The vertical singlet–triplet gap of HPSe, by partitioning

HPSe lies in the yz plane, with z pointing from P to Se and H on the +y side. It has P–H = 1.45 Å, P–Se = 2.09 Å and ∠HPSe = 101°. Ĥ is the Coulomb Hamiltonian of 12 electrons (38 more are frozen) in 9 orbitals: 15a′² 16a′² 17a′² 18a′² 6a″² 19a′² of Hartree–Fock (RHF) in cc-pVDZ, and the 3 virtual combinations closest to the STO-3G space. Its rounded integrals define a finite-basis problem, not the continuum one. Energies are in mEh, with totals counted from E(RHF) = −2741.115 Eh. The Fock levels are 15a′ −955 (59% on Se), 16a′ −741 (44% on P), 17a′ −515 (44% on P), 18a′ −428 (53% on P), 6a″ −380 (62% on Se), 19a′ −332 (80% on Se), 7a″ 49 (62% on P), 20a′ 295 (56% on P) and 21a′ 392 (54% on P). Percentages are uncertified weights of orbitals on atoms and, below, of vectors in excitations i → a of the RHF determinant (only the largest are listed). The active orbitals are then relaxed to minimize the mean energy of the two states below (CASSCF), and keep their names.

Bound G = E(triplet) − E(singlet) between the lowest states of each spin in these orbitals (labels in Cs), from growing sets of perturbatively selected configurations. Bounds are rounded outwards. Widths are taken from the printed bounds; other table entries, intermediate steps and diagnostics use unrounded values.

As an exception, the bounds on G come from the printed bounds on the two energies. The Ritz bound U is rounded up.

Each set starts from the heaviest configuration in its spin's lowest state, as found by an untimed diagonalization. The kept configurations give a Ritz bound U, with residual r. Replacing Ĥ's block among the others by anything smaller gives a lower bound, as a small Schur complement. Two choices are a flat floor q, and a scaled diagonal U + κ(D − U), with D each configuration's mean energy. The best q and κ are found from that whole block, and proved by Cholesky factorizations. For small r, the scaled bound is usually about U − e₂/κ, where e₂ = Σr²/(D − U) is the second-order correction.

The singlet (1316 ¹A′ states) starts from RHF's occupations. Its largest second-order terms are 28.8 (6a″² → 7a″²), 19.2 (18a′ 6a″ → 7a″ 20a′) and 7.18 (17a′ 6a″ → 7a″ 20a′). With a residual norm of 271.10 and q = 85, the flat bound is 44.01 − √(40.99² + 271.10²) ≈ −230.2.
kept | ms | U | ‖r‖ | q | flat bound | e₂ | κ | scaled bound | state that limits κ
1 | 1100 | 3.1 | 271 | 85 | −230.2 | 102 | 0.28 | −176.4 | 66% 19a′² → 7a″²
6 | 1100 | −34.4 | 210 | 85 | −193.8 | 39.4 | 0.35 | −124.0 | 64% 19a′² → 7a″²
24 | 1000 | −55.0 | 155 | 179 | −139.8 | 17.9 | 0.51 | −89.8 | 53% 18a′ 19a′ → 7a″²
87 | 1000 | −70.2 | 77.7 | 245 | −99.1 | 3.64 | 0.58 | −77.3 | 20% 18a′ 19a′² → 7a″² 21a′
243 | 1000 | −73.0 | 43.9 | 283 | −81.1 | 0.961 | 0.63 | −74.7 | 23% 18a′ 19a′² → 7a″² 21a′
592 | 2000 | −73.86 | 18.2 | 399 | −74.69 | 0.141 | 0.67 | −74.09 | 26% 18a′ 19a′² → 7a″² 21a′
With 243 kept, the scaled bound is 0.69 under the uncertified −74.015, and the flat one 7.1. Plain U − e₂ is no bound: with 6 kept it gives −73.8, above that −74.015.

The triplet (1722 ³A″ states) starts from 19a′ → 7a″. Its largest second-order terms are 16.1 (6a″ 19a′ → 7a″²), 9.79 (18a′ 6a″ 19a′ → 7a″² 20a′) and 8.87 (18a′ 19a′ → 7a″ 20a′). With a residual norm of 257.00 and q = 49, the flat bound is 41.50 − √(7.50² + 257.00²) ≈ −215.7.
kept | ms | U | ‖r‖ | q | flat bound | e₂ | κ | scaled bound | state that limits κ
1 | 2600 | 34.1 | 257 | 49 | −215.7 | 99.3 | 0.11 | −179.3 | 85% 18a′ → 7a″
6 | 2800 | 12.9 | 222 | 57 | −197.5 | 51.7 | 0.27 | −119.1 | 89% 18a′ → 7a″
30 | 2700 | −8.7 | 176 | 260 | −99.1 | 25.4 | 0.52 | −55.4 | 29% 19a′² → 7a″ 21a′
105 | 3000 | −25.3 | 110 | 262 | −71.1 | 8.35 | 0.58 | −40.6 | 36% 6a″ 19a′² → 7a″² 21a′
313 | 2700 | −32.6 | 52.0 | 269 | −44.7 | 1.46 | 0.64 | −35.1 | 48% 6a″ → 20a′
775 | 5700 | −33.92 | 21.2 | 279 | −58.01 | 0.198 | 0.68 | −34.23 | 46% 6a″ → 20a′
With 313 kept, the scaled bound is 0.97 under the uncertified −34.127, and the flat one 11. Plain U − e₂ is no bound: with 105 kept it gives −33.65, above that −34.127. Ignoring the signs outside the kept 313, as Gershgorin's discs do, would cut κ from 0.64 to −0.65.

Factorizations show that no other symmetry of either spin in this space falls below its bound. Row by row, with the better lower bound, G lies in [−182.4, 210.5], [−84.7, 136.9], [−0.4, 81.1], [29.6, 52.0], [37.9, 42.1] and [39.63, 40.17]. The last is [1.078, 1.094] eV, with a width of 1.4% of the uncertified |G| = 39.89 mEh. In this space the singlet is lower, as row 4 is the first to show.

Varying ∠HPSe, with new orbitals and about 45% kept:
∠HPSe | singlet | energy | triplet | energy | G
90° | ¹A′, 90% RHF's occupations | [−69.36, −69.17] | ³A″, 91% 19a′ → 7a″ | [−32.86, −32.52] | [36.31, 36.84]
101° | ¹A′, 90% RHF's occupations | [−74.09, −73.86] | ³A″, 91% 19a′ → 7a″ | [−34.23, −33.92] | [39.63, 40.17]
110° | ¹A′, 90% RHF's occupations | [−72.00, −71.75] | ³A″, 91% 19a′ → 7a″ | [−32.85, −32.47] | [38.90, 39.53]
130° | ¹A′, 89% RHF's occupations | [−50.70, −50.38] | ³A″, 91% 19a′ → 7a″ | [−23.79, −23.32] | [26.59, 27.38]
150° | ¹A′, 88% RHF's occupations | [−10.51, −10.15] | ³A″, 91% 19a′ → 7a″ | [−7.00, −6.53] | [3.15, 3.98]
170° | ¹A′, 77% RHF's occupations | [40.20, 40.62] | ³A″, 88% 19a′ → 7a″ | [17.26, 17.76] | [−23.36, −22.44]

So G is higher at 101° than at any other value shown, and it has opposite signs at 150° and 170°.